Six s and d bosons between the U(5), O(6) and SU(3) limits: the lowest L = 0 level

In the interacting boson model of a nucleus, six bosons occupy one s and five d states. With n_d the number of d bosons, d̃_m = (−1)^m d_(−m) and T_k = [d† × d̃] coupled to rank k,
H = 20 n_d − Q·Q, Q = d†s + s†d̃ − 0.4 (√7/2) T₂,
in units of the quadrupole strength. Bound E, the lowest energy with angular momentum L = 0.

After allowing for any numerical error, bounds are rounded outwards (lower ones down, upper ones up), and gaps come from the printed numbers. In the pair matrices, diagonal elements are rounded down, and the others away from zero.

Q = 0.6 Q′ + 0.4 Q″ mixes generators of O(6) and SU(3), so Q·Q = 0.6 Q′·Q′ + 0.4 Q″·Q″ − 0.42 T₂·T₂. In the labels σ of O(6) and τ of O(5), Q′·Q′ = σ(σ + 4) − τ(τ + 3), while Q″·Q″ = C/2 − 3L(L + 1)/8 with the SU(3) Casimir C = λ² + μ² + λμ + 3λ + 3μ, and T₂·T₂ = [4n_d(n_d + 5) − 4τ(τ + 3) + L(L + 1)]/14. So at L = 0, H = f − 0.6 σ(σ + 4) − 0.2 C, with f = 20.6 n_d + 0.12 n_d² + 0.48 τ(τ + 3), and E is at least the sum of the parts' minima. This L allows τ = 0, 3, 6 with n_d = τ, τ + 2, …, and f is least at n_d = 0, τ = 0. With σ ≤ 6 and C ≤ 12·15 (at λ = 12, μ = 0), E ≥ 0 − 36 − 36 ≥ −72.00. The first two parts both conserve τ, and together are tridiagonal in n_d, since σ(σ + 4) = 6·10 − P†P with P = d̃·d̃ − s². At τ = 0 the diagonal is (−18, 18.88, 66.32, 124.32) and the off-diagonal −0.6·(√300, √336, √108), with no eigenvalue below −20.82. Next, τ = 3 has none below 38.23 and τ = 6 none below 117.84. So E ≥ −20.82 − 36 ≥ −56.82.

H is also a sum over 15 pairs, once one-body terms are shared among 5 partners. On the pair states (s², d²) of spin 0, (sd, d²) of spin 2 and d² of spin 4, the pair Hamiltonian, rounded so that its lowest eigenvalues can only fall, is [−2, −4.4722; −4.4722, 6.928], [0.744, 1.4967; 1.4967, 7.608] and 7.328, with lowest eigenvalues ≥ −3.8549, 0.4318 and 7.328. So E ≥ 15·(−3.8549) ≥ −57.83. Fixing ⟨L·L⟩ = 0 gives −45.38. That optimum is no state, since its unrounded moments give ⟨|d†s − s†d̃|²⟩ ≈ −0.13 and ⟨T₃·T₃⟩ ≈ −1.1.

Squares of one-body operators can't be negative, so they can be subtracted from H first, as can any multiple of L·L, which vanishes in this sector. The best choice, rounded, is O₁†·O₁ + 0.62 T₃·T₃ + 0.847 L·L, with O₁ = −0.34 d†s + 1.22 s†d̃ + 0.18 (√7/2) T₂. The pair matrices become [−2.2312, −2.6171; −2.6171, 15.7165], [−2.4747, 1.2004; 1.2004, 8.7242] and −2.6025, with lowest eigenvalues ≥ −2.6051, −2.602 and −2.6025. So E ≥ 15·(−2.6051) ≥ −39.08. Unrounded, the bound is −39.07. Reoptimized, it falls to −41.23 without the squares of rank 2 and −39.08 without T₃·T₃, while any other one kind can be left out to these digits.

The lowest L = 0 states of the three symmetry limits, and diagonalization (48 states), give upper bounds. The relaxations' moments are uncertified.
source | bound on E | ⟨n_d⟩ | ⟨n_d²⟩ | ⟨Q·Q⟩
U(5) vibrator | ≤ −29.99 | 0 | 0 | 30.00
O(6) γ-soft rotor | ≤ −18.51 | 2.14 | 6.43 | 61.37
SU(3) rotor | ≤ 10.68 | 3.64 | 14.81 | 62.05
diagonalization | ≤ −38.72 | 0.45 | 1.00 | 47.78
with squares (40 ms) | ≥ −39.07 | 0.50 | 1.14 | 48.99
pairs and L·L (30 ms) | ≥ −45.38 | 0.55 | 3.30 | 56.39
So −39.07 ≤ E ≤ −38.72, with the lower bound from the unrounded squares, which aren't printed. Relative to the quadrupole energy 47.78, the gaps are 70% for the separate Casimirs, 38% for the tridiagonal bound, 14% for pairs with ⟨L·L⟩ fixed and 0.73% with squares.

Two lower bounds and the upper bound, for even L up to 8:
L | tridiagonal | with squares | E ≤
0 | −56.82 | −39.07 | −38.72
2 | −38.59 | −33.73 | −23.95
4 | −16.32 | −21.21 | −4.82
6 | 9.79 | −1.49 | 18.39
8 | 39.59 | 26.42 | 45.38
E(2) − E(0) lies between 4.99 and 15.12, and the ratio [E(4) − E(0)]/[E(2) − E(0)] between 1.50 and 6.80.